Order of two Bloch levels at Γ in a simple cubic lattice with space group Pn3̄

A particle in the infinite continuum has H = −∇² + V, with

V = 0.6 C₁ − 1.5 C₂ − 0.8 C₃
C₁ = cos(x + y) − cos(x − y) + cyclic
C₂ = cos x cos y cos z
C₃ = sin 3x sin y cos 2z + cyclic

Lengths are in units of a/2π and energies of (2πħ/a)²/2m, for a cube of side a. Reciprocal vectors G = (h, j, l) have integer entries, and |G|² = h² + j² + l².

At Bloch vector k = (0, 0, 0), sector A is even under (x, y, z) → (−x + π, y, −z + π), and odd under (y + π, z + π, −x). Sector B is even under (−x + π, y, −z + π) and (x + π, −y, z + π), and odd under (−x, y + π, z + π). Bound their lowest levels, E_A and E_B, and Δ = E_B − E_A. “+ cyclic” adds the two images, under x → y → z → x, of all the terms before it in its sum.

Bounds are rounded outwards (lower ones down, upper ones up), and each term in a sum's upper bound is rounded up. Percentages, and bounds on Δ for this V, come from the printed numbers.

Term by term V ≥ −(0.6×6 + 1.5×1 + 0.8×3) = −7.5, and subdividing the cell proves V ≥ v = −6.01.

Sector A has symmetrized waves of kinetic energy 1, 3, 5, …, of which eleven are needed.

function | kinetic energy t | mean square
f₁ = sin x + sin y + sin z | 1 | 3/2
f₂ = sin x sin y sin z | 3 | 1/8
f₃ = sin(2x + y) − sin(2x − y) + cyclic | 5 | 3
f₄ = sin(2x + z) − sin(2x − z) + cyclic | 5 | 3
f₅ = sin 2x cos y cos z + cyclic | 6 | 3/8
f₆ = cos 2x cos 2y sin z + cyclic | 9 | 3/8
f₇ = sin 3x sin y sin z + cyclic | 11 | 3/8
f₈ = sin(3x + 2z) + sin(3x − 2z) + cyclic | 13 | 3
f₉ = sin 3x cos 2y cos 2z + cyclic | 17 | 3/8
f₁₀ = sin 3x sin 3y sin z + cyclic | 19 | 3/8
f₁₁ = cos 4x sin y cos 2z + cyclic | 21 | 3/8

C₁f₁ = −2 f₁ − 6 f₂ + (1/2) f₃ + (1/2) f₄
C₂f₁ = (1/2) f₅
C₃f₁ = (1/2) f₆ − (1/2) f₇ + (1/4) f₈ − (1/2) f₉ + (1/2) f₁₀ − (1/2) f₁₁
Vf₁ = −1.2 f₁ − 3.6 f₂ + 0.3 f₃ + 0.3 f₄ − 0.75 f₅ − 0.4 f₆ + 0.4 f₇ − 0.2 f₈ + 0.4 f₉ − 0.4 f₁₀ + 0.4 f₁₁

So f₁ has energy θ = 1 − 1.2 = −0.2, and squared couplings (after normalization) w₂ = 3.6²/12 = 1.08, w₃ = 0.3²×2 = 0.18, w₄ = 0.3²×2 = 0.18, w₅ = 0.75²/4 = 0.140625, w₆ = 0.4²/4 = 0.04, w₇ = 0.4²/4 = 0.04, w₈ = 0.2²×2 = 0.08, w₉ = 0.4²/4 = 0.04, w₁₀ = 0.4²/4 = 0.04 and w₁₁ = 0.4²/4 = 0.04. W = V − v is nonnegative with mean 4.81 in f₁, so Cauchy–Schwarz gives W ≥ |Wf₁⟩⟨Wf₁|/⟨f₁, Wf₁⟩ (Aronszajn). This rank-one term lifts the lowest level of −∇² + v from −5.01 to at least E, for any E between that and the next level, −3.01, at which Σ w/(t + v − E) ≤ 4.81²/(E + 5.01) − 4.81. At E = −3.16 the left side is 1.08/0.15 + 0.36/2.15 + 0.140625/3.15 + 0.04/6.15 + 0.04/8.15 + 0.08/10.15 + 0.04/14.15 + 0.04/16.15 + 0.04/18.15 ≤ 7.200 + 0.168 + 0.045 + 0.007 + 0.005 + 0.008 + 0.003 + 0.003 + 0.003 = 7.442 and the right is at least 7.696, so E_A ≥ −3.16. V averages 0 in f₂, so f₁ + u f₂ has energy (−0.2 − 0.6 u + 0.25 u²)/(1 + (1/12) u²), and u = 1 gives E_A ≤ −0.50.

Sector B starts at t = 1, 2, 3, …, of which eleven are needed.

function | t | mean square
g₁ = cos y | 1 | 1/2
g₂ = cos x cos z | 2 | 1/4
g₃ = sin x cos y sin z | 3 | 1/8
g₄ = sin x sin 2y | 5 | 1/4
g₅ = sin 2y sin z | 5 | 1/4
g₆ = cos x cos 2y cos z | 6 | 1/8
g₇ = cos 2x sin 2y sin z | 9 | 1/8
g₈ = sin x cos y sin 3z | 11 | 1/8
g₉ = sin 3x sin 2y cos 2z | 17 | 1/8
g₁₀ = sin x cos 3y sin 3z | 19 | 1/8
g₁₁ = cos 2x sin 4y sin z | 21 | 1/8

C₁g₁ = −2 g₃ − g₄ − g₅
C₂g₁ = (1/2) g₂ + (1/2) g₆
C₃g₁ = (1/2) g₇ + (1/2) g₈ + (1/2) g₉ + (1/2) g₁₀ + (1/2) g₁₁
Vg₁ = −0.75 g₂ − 1.2 g₃ − 0.6 g₄ − 0.6 g₅ − 0.75 g₆ − 0.4 g₇ − 0.4 g₈ − 0.4 g₉ − 0.4 g₁₀ − 0.4 g₁₁

Here θ = 1, and w₂ = 0.75²/2 = 0.28125, w₃ = 1.2²/4 = 0.36, w₄ = 0.6²/2 = 0.18, w₅ = 0.6²/2 = 0.18, w₆ = 0.75²/4 = 0.140625, w₇ = 0.4²/4 = 0.04, w₈ = 0.4²/4 = 0.04, w₉ = 0.4²/4 = 0.04, w₁₀ = 0.4²/4 = 0.04 and w₁₁ = 0.4²/4 = 0.04. Now W has mean 6.01, and E = −4.02 lies between −5.01 and −4.01. The sum is 0.28125/0.01 + 0.36/1.01 + 0.36/3.01 + 0.140625/4.01 + 0.04/7.01 + 0.04/9.01 + 0.04/15.01 + 0.04/17.01 + 0.04/19.01 ≤ 28.125 + 0.357 + 0.120 + 0.036 + 0.006 + 0.005 + 0.003 + 0.003 + 0.003 = 28.658, against 6.01²/0.99 − 6.01 ≥ 30.474, so E_B ≥ −4.02. V averages 0 in g₂, so g₁ + u g₂ has energy (1 − 0.75 u + u²)/(1 + 0.5 u²), and u = 0.61 gives E_B ≤ 0.78.

So far −3.52 ≤ Δ ≤ 3.94, which leaves the order open. Now let P project on a sector's n functions of least kinetic energy, listed above or not. Ritz's upper bound ignores the rest. Schur's lower bound keeps the couplings to them, but lowers V to −6.01 among them. Aronszajn's lowers W = V + 6.01 ≥ 0 to WP(PWP)⁻¹PW, and also bounds the second level, which Temple's inequality needs.

sector | n | Ritz (upper) | Schur | Aronszajn | Temple | (upper − best lower)/splitting | time
A | 1 | −0.20 | −3.38 | −3.16 | no bound | 233% | 5 ms
A | 4 | −0.70 | −0.93 | −0.92 | −1.88 | 17% | 6 ms
A | 9 | −0.770 | −0.816 | −0.813 | −0.918 | 3.4% | 4 ms
A | 20 | −0.8002 | −0.8022 | −0.8021 | −0.8139 | 0.15% | 7 ms
A | 46 | −0.801810 | −0.801861 | −0.801860 | −0.802427 | 0.0039% | 13 ms
A | 102 | −0.80185588 | −0.80185608 | −0.80185608 | −0.80185981 | 1.6×10⁻⁵% | 38 ms
B | 1 | 1.00 | −4.08 | −4.02 | no bound | 395% | 4 ms
B | 3 | 0.65 | −1.32 | −1.20 | no bound | 146% | 4 ms
B | 7 | 0.53 | −0.35 | −0.27 | no bound | 63% | 4 ms
B | 17 | 0.483 | 0.457 | 0.458 | 0.338 | 2.0% | 6 ms
B | 38 | 0.4731 | 0.4663 | 0.4665 | 0.4052 | 0.52% | 15 ms
B | 86 | 0.468280 | 0.468191 | 0.468193 | 0.466523 | 0.0069% | 45 ms
B | 192 | 0.46820642 | 0.46820547 | 0.46820548 | 0.46817183 | 7.4×10⁻⁵% | 0.2 s

Hence 1.27006136 ≤ Δ ≤ 1.27006250, and A is lower. Among all the levels at this k (uncertified), E_A is band 2 and E_B is shared by bands 3 to 5.

First-order perturbation theory gives Δ = 1.2. Second order gives −0.2 − 1.08/2 − 0.36/4 − 0.140625/5 − 0.04/8 − 0.04/10 − 0.08/12 − 0.04/16 − 0.04/18 − 0.04/20 ≈ −0.881 for A, which is provably too low, by about 6.2% of |Δ|. For B it gives 1 − 0.28125/1 − 0.36/2 − 0.36/4 − 0.140625/5 − 0.04/8 − 0.04/10 − 0.04/16 − 0.04/18 − 0.04/20 ≈ 0.405, which is provably too low, by about 5.0% of |Δ|.

By Hellmann–Feynman, ⟨C⟩ is a level's slope in that term's amplitude. Every term has mean 0 in g₁. The means in the converged states are uncertified, and the last column is proved.

term | mean in f₁ | in state A | in state B | Δ without the term
C₁ | −2 | −3.61 | −0.93 | [−0.228, −0.227]
C₂ | 0 | 0.02 | 0.25 | [1.45, 1.46]
C₃ | 0 | 0.19 | 0.02 | [1.16, 1.17]

Removing C₁ reverses the order.